The saturation field of a spin-½ Heisenberg strip with three sites and one square per cell

Each cell n ∈ ℤ has spins aₙ, bₙ and cₙ of length ½ (ħ = 1), and

H = H₀ − h Sᶻ_total, with H₀ = Σₙ [aₙ·bₙ + cₙ·aₙ₊₁ + aₙ·aₙ₊₁ + bₙ·cₙ].

Bracket h_sat, the least h at which the polarized state is a ground state.

Upper bounds are rounded up.

The polarized state has ⟨H₀⟩ = 1 per cell. A magnon (one spin lowered by a step) of momentum k costs an eigenvalue of h + T, where the Hermitian matrix T has

T_aa = −2 + cos k, T_bb = −1, T_cc = −1, T_ab = 0.5, T_ac = 0.5 e^(−ik), T_bc = 0.5.

With u = cos k, det(h + T) = h³ + uh² − 4h² − 2uh + 4.25h + u − 1. This is h(h − 1.5)² at k = 0 and (h − 0.5)(h² − 4.5h + 4) at k = π. Over all k, the largest root in h occurs at k = π. Below it a magnon lowers the energy, so h_sat ≥ h₁ = (9 + √17)/4 ≈ 3.280776.

For each spin let ν = ½ − Sᶻ and β = S⁺. Then, summing the quadratic form over sites, H = const + β†(h + T)β + V, with

V = Σₙ [ν(aₙ)ν(bₙ) + ν(cₙ)ν(aₙ₊₁) + ν(aₙ)ν(aₙ₊₁) + ν(bₙ)ν(cₙ)].

Every part is nonnegative at h₁, so h_sat = h₁ exactly.

For comparison, H is the sum of the translates of

K = a₁·b₁ + c₁·a₂ + a₁·a₂ + b₁·c₁ − h[(1/2) (aᶻ₁ + aᶻ₂) + bᶻ₁ + cᶻ₁],

whose polarized state lies below all its states with 1, 2, 3 and 4 magnons beyond h ≈ 3.28078, 2.069, 0.911 and 0.000, so h_sat ≤ 3.28078.

With coupling g on bₙ·cₙ, the cluster c₁…b₃ confirms each h₁ as h_sat to 0.00001:

g | h₁ | reached at
−1 | (5 + √57)/4 ≈ 3.1375 | k = π
0.25 | (15 + √113)/8 ≈ 3.2038 | k = π
0.5 | (4 + √6)/2 ≈ 3.2247 | k = π
1.5 | (5 + √3)/2 ≈ 3.3660 | k = π
2 | 3.5 | k = π
3 | 4 | k = π